Weighted Anderson clusters for the spin-(1, ½, 1) Heisenberg three-leg ladder

Each cell n ∈ ℤ has spins aₙ, bₙ and cₙ of lengths 1, ½ and 1 (ħ = 1), and

H = Σₙ [−aₙ·aₙ₊₁ − bₙ·bₙ₊₁ − cₙ·cₙ₊₁ + 0.5 (aₙ·bₙ + bₙ·cₙ)].

Bound the ground-state energy per cell, e, by sharing each coupling among its copies in a finite cluster, equally and then optimally.

Gaps and percentage ranges come from the printed, rounded bounds, and the ranges are rounded outwards (lower ends down, upper ends up).

If the translates of K add up to H, then e is at least K's lowest level. All bounds are verified and rounded outwards. On the consecutive sites b₁, c₁, a₂, b₂, c₂, a₃ (written b₁…a₃), equal shares give

K = −a₂·a₃ − b₁·b₂ − c₁·c₂ + (1/2) a₂·b₂ + (1/4) (b₁·c₁ + b₂·c₂).

The lowest sectors of K begin at −2.602 for total spin 0 (9 multiplets), −2.699 for 1 (21), −2.810 for 2 (21) and −2.923 for 3 (13). So e ≥ −2.923.

The lowest multiplet has ⟨b₁·c₁⟩ = −0.74 and ⟨b₂·c₂⟩ = −0.62. To first order, moving part of a positive coupling to a copy with a higher mean raises the level. Optimizing and rounding gives

K = −a₂·a₃ − b₁·b₂ − c₁·c₂ + 0.5 a₂·b₂ + (1/12) b₁·c₁ + (5/12) b₂·c₂.

The lowest sectors of K begin at −2.665 for total spin 1, −2.789 for 2, −2.9121 for 3 and −2.578 for 4. So e ≥ −2.913.

Matrix-product states of bond dimension χ give e ≤ −2.824 (χ = 2), −2.847 (χ = 4) and −2.849 (χ = 8 to 48). For 8 of the 13 clusters tried, picked by their results, the table has the lower bound with equal shares, that level's total spin, and the bound with optimized shares. A gap is the distance to −2.849 as a fraction of |e| ≈ 2.849.

cluster | spins | states | equal shares | total spin | gap | optimized | gap | time
a₁…c₂ | 6 | 324 | −2.898 | 3 | 1.7% | −2.898 | 1.7% | 0.02 s
b₁…b₃ | 7 | 648 | −2.937 | 5/2 | 3.1% | −2.911 | 2.2% | 0.06 s
a₁…a₃ | 7 | 972 | −2.889 | 4 | 1.4% | −2.888 | 1.4% | 0.1 s
c₁…c₃ | 7 | 972 | −2.889 | 4 | 1.4% | −2.888 | 1.4% | 0.1 s
c₁…a₄ | 8 | 2916 | −2.880 | 5 | 1.1% | −2.879 | 1.1% | 0.2 s
a₁…c₃ | 9 | 5832 | −2.876 | 9/2 | 0.95% | −2.872 | 0.81% | 0.4 s
a₁…a₄ | 10 | 17496 | −2.872 | 11/2 | 0.81% | −2.869 | 0.70% | 2 s
c₁…c₄ | 10 | 17496 | −2.872 | 11/2 | 0.81% | −2.869 | 0.70% | 2 s

So −2.869 ≤ e ≤ −2.849. The lower bound comes from the row c₁…c₄, whose shares are listed below. On c₁…a₄ optimizing gains 0.001. With the rest kept equal, reweighting aₙ·aₙ₊₁ and cₙ·cₙ₊₁ alone recovers 2% of the unrounded gain; aₙ·bₙ and bₙ·cₙ alone, 95% (separate gains need not add up).

On c₁…c₄, the rounded shares below, listed from left to right, prove e ≥ −2.869. At the optimum, some state of the lowest level gives all copies of a term one mean. The means are uncertified.

term | copies' means at equal shares | new shares | common mean at the optimum | trial state
aₙ·aₙ₊₁ | 0.99, 0.99 | −0.46, −0.54 | 0.990 | 0.985
bₙ·bₙ₊₁ | 0.24, 0.24 | −0.68, −0.32 | 0.239 | 0.235
cₙ·cₙ₊₁ | 0.99, 0.99, 0.99 | −0.27, −0.36, −0.37 | 0.987 | 0.985
aₙ·bₙ | −0.68, −0.64, −0.67 | 0.14, 0.26, 0.1 | −0.658 | −0.644
bₙ·cₙ | −0.63, −0.63, −0.68 | 0.17, 0.24, 0.09 | −0.646 | −0.644

The classical energy is −2.75, so fluctuations deepen it by 3.6 to 4.4%. Linear spin-wave theory gives −2.8408, above [−2.869, −2.849].

With coupling J on aₙ·bₙ and bₙ·cₙ, the cluster b₁…a₃ has these rounded best shares. The upper bounds use χ ≤ 16.

J | equal-share bound | shares of bₙ·cₙ | e ≥ | e ≤
0.25 | −2.576 | 0.05, 0.2 | −2.574 | −2.535
0.75 | −3.285 | 0.1, 0.65 | −3.261 | −3.177
1 | −3.656 | 0.1, 0.9 | −3.617 | −3.516
1.5 | −4.421 | 0.25, 1.25 | −4.341 | −4.212